Bounds on the magnetization curve of the spin-1/2 Heisenberg antiferromagnet on a 1/4-depleted simple cubic lattice, J = (1, 2/3, 1, 1)

Spins 1/2 sit on an infinite simple cubic lattice with 1/4 of its sites removed. Its 3D cell has three sites (A1, A2, B), and A1(1,0,0) is A1 shifted by (1,0,0) cells. Each cell's seven bonds form four symmetry classes:
class 1, J₁ = 1: A1–A1(1,0,0), A2–A2(1,0,0) (making chains)
class 2, J₂ = 2/3: B–B(1,0,0) (making chains)
class 3, J₃ = 1: A1–A2, A1–A2(0,−1,0) (making chains)
class 4, J₄ = 1: A1–B(0,0,1), A2–B (making three-site paths)
H = Σ J Sᵢ·Sⱼ − h Σ Sᶻᵢ counts each bond once, with ħ = 1. Bound the ground-state energy per site e at every h ≥ 0, and the field h* at which all spins become polarized.

Decimal bounds and ranges are rounded outwards (lower ends down, upper ends up). Gaps and the trial energy's size come from the rounded bounds.

Let c₁, c₂, c₃, c₄ be the mean of ⟨S·S⟩ over each class, and m that of ⟨Sᶻ⟩, which by site letter is m = (2/3)m(A) + (1/3)m(B). Then e = (2/3)c₁ + (2/9)c₂ + (2/3)c₃ + (2/3)c₄ − hm. A piece with total spin T has Tᶻ ≤ T, so any rising line under its levels, plotted against T, is an operator inequality in Tᶻ. Averaged over the piece's symmetry copies, it holds for these means in any state. S₁, S₂, … are a piece's spins as listed, and a sum of spins shares its letter with its quantum number.

The bond A1–A1(1,0,0) has levels −3/4, 1/4 at T = 0, 1, so c₁ ≥ max[−3/4, 2m(A) − 3/4].
The bond B–B(1,0,0) likewise gives c₂ ≥ max[−3/4, 2m(B) − 3/4].
The bond A1–A2 likewise gives c₃ ≥ max[−3/4, 2m(A) − 3/4].
The bond A1–B(0,0,1) likewise gives c₄ ≥ max[−3/4, m(A) + m(B) − 3/4].
(a) On the five-arm star {A1, A2, A1(1,0,0), A1(−1,0,0), A2(0,−1,0), B(0,0,1)}, K = S₂+…+S₆ and T = S₁+K give S₁·K = (1/2)T(T+1) − (1/2)K(K+1) − 3/8. Its lowest level for each T is −3/4, −5/4, −7/4, 5/4 at T = 0, 1, 2, 3, and Tᶻ averages to 5m(A) + m(B). So
  2c₁ + 2c₃ + c₄ ≥ max[−7/4, 15m(A) + 3m(B) − 31/4].
(b) On the four-arm star {B, A2, A1(0,0,−1), B(1,0,0), B(−1,0,0)}, K = S₂+S₃+S₄+S₅ and T = S₁+K give S₁·K = (1/2)T(T+1) − (1/2)K(K+1) − 3/8. Its lowest level for each T is −1, −3/2, 1 at T = 1/2, 3/2, 5/2, and Tᶻ averages to 2m(A) + 3m(B). So
  2c₂ + 2c₄ ≥ max[−3/2, 5m(A) + (15/2)m(B) − 21/4].
(c) On the square {A1, A2(1,0,0), A2, A1(1,0,0)} (opposite corners first), K = S₁+S₂, L = S₃+S₄ and T = K+L give K·L = (1/2)T(T+1) − (1/2)L(L+1) − (1/2)K(K+1). Its lowest level for each T is −2, −1, 1 at T = 0, 1, 2, and Tᶻ averages to 4m(A). So
  2c₁ + 2c₃ ≥ max[−2, 4m(A) − 2, 8m(A) − 3].

Minimizing e under these, with c₁ ≤ 1/4, c₂ ≤ 1/4, c₃ ≤ 1/4, c₄ ≤ 1/4, |m(A)| ≤ 1/2 and |m(B)| ≤ 1/2, gives a broken line:
h | optimal c₁, c₂, c₃, c₄ | optimal m(A), m(B) | e ≥
0 to 4/9 | −1/4, 0, −1/4, −3/4 | 1/4, −1/4 | −5/6 − (1/12)h
4/9 to 44/15 | −1/4, −5/14, −3/7, −11/28 | 9/56, 11/56 | −50/63 − (29/168)h
44/15 to 10/3 | −1/4, −5/12, −1/4, −1/3 | 1/4, 1/6 | −35/54 − (2/9)h
10/3 to 5 | −1/4, 1/4, −1/4, 0 | 1/4, 1/2 | −5/18 − (1/3)h
above 5 | 1/4, 1/4, 1/4, 1/4 | 1/2, 1/2 | 5/9 − (1/2)h
As e is concave in h, and its slope is at least −1/2, only the corners need proof, each by a positive combination of the inequalities:
  h = 0: e = (1/9)c₄ + (1/3)(2c₁ + 2c₃ + c₄) + (2/9)(c₂ + c₄) ≥ −1/12 − 7/12 − 1/6 = −5/6
  h = 4/9: e = (4/27)(c₄ − m(A) − m(B)) + (8/27)(2c₁ + 2c₃ + c₄) + (2/9)(c₂ + c₄) + (2/27)(c₁ + c₃ − 2m(A)) ≥ −1/9 − 14/27 − 1/6 − 2/27 = −47/54
  h = 44/15: e = (8/45)(c₂ − 2m(B)) + (28/45)(c₄ − m(A) − m(B)) + (2/45)(c₂ + c₄) + (2/3)(c₁ + c₃ − 2m(A)) ≥ −2/15 − 7/15 − 1/30 − 2/3 = −13/10
  h = 10/3: e = (1/9)(c₁ − 2m(A)) + (2/9)(c₂ − 2m(B)) + (1/9)(c₃ − 2m(A)) + (2/3)(c₄ − m(A) − m(B)) + (5/9)(c₁ + c₃ − 2m(A)) ≥ −1/12 − 1/6 − 1/12 − 1/2 − 5/9 = −25/18
  h = 5: e = (5/9)(−m(B)) + (2/3)(c₁ − 2m(A)) + (2/9)(c₂ − 2m(B)) + (2/3)(c₃ − 2m(A)) + (2/3)(c₄ − m(A) − m(B)) ≥ −5/18 − 1/2 − 1/6 − 1/2 − 1/2 = −35/18

Trial states give upper bounds. In the cone state the spins have azimuth 0° at A1, 180° at A2, 0° at B, advancing by 180°, 0° and 180° per cell along the axes, and one polar angle θ. So e ≤ −(5/9) sin²θ + (5/9) cos²θ − (1/2)h cos θ, which is least at cos θ = (9/40)h, up to 1.
State 1 has all spins up: c₁ = 1/4, c₂ = 1/4, c₃ = 1/4, c₄ = 1/4 and m = 1/2, so e ≤ 5/9 − (1/2)h.

The pieces are added one at a time below. Gaps are relative to 0.555, the size of the trial energy at h = 0. The last column is what the inequalities allow once e is at most the trial energy, before that is rounded.
h | e ≥ from bonds | with (a) | with (b) | with (c) | e ≤ | gap | m over its saturated value
0 | −1.667 | −1.000 | −0.834 | −0.834 | −0.555 (cone) | 50% | ≤ 0.50
1 | −1.667 | −1.084 | −0.987 | −0.967 | −0.611 (cone) | 64% | ≤ 0.67
2 | −1.667 | −1.223 | −1.182 | −1.139 | −0.780 (cone) | 65% | ≤ 0.78
3 | −1.667 | −1.389 | −1.389 | −1.315 | −1.061 (cone) | 46% | 0.15 to 0.89
4 | −1.778 | −1.667 | −1.667 | −1.612 | −1.455 (cone) | 28% | 0.32 to 0.98

Above h = 5 the lower bound equals the polarized state's energy, so h* ≤ 5. The cone is lower than that state up to h = 40/9. Small tilts εu, with u = 5, −5, 2 on A1, A2, B and reversed with each step along the first or third axis, do better. As Σ(uᵢ − uⱼ)² is 200, 16, 200 and 98 by class, they change a cell's energy by ε²/2 times hΣSᵢuᵢ² − ΣJSᵢSⱼ(uᵢ − uⱼ)² = 27h − 763/6, which is negative for h < 763/162. So 4.709 ≤ h* ≤ 5.000.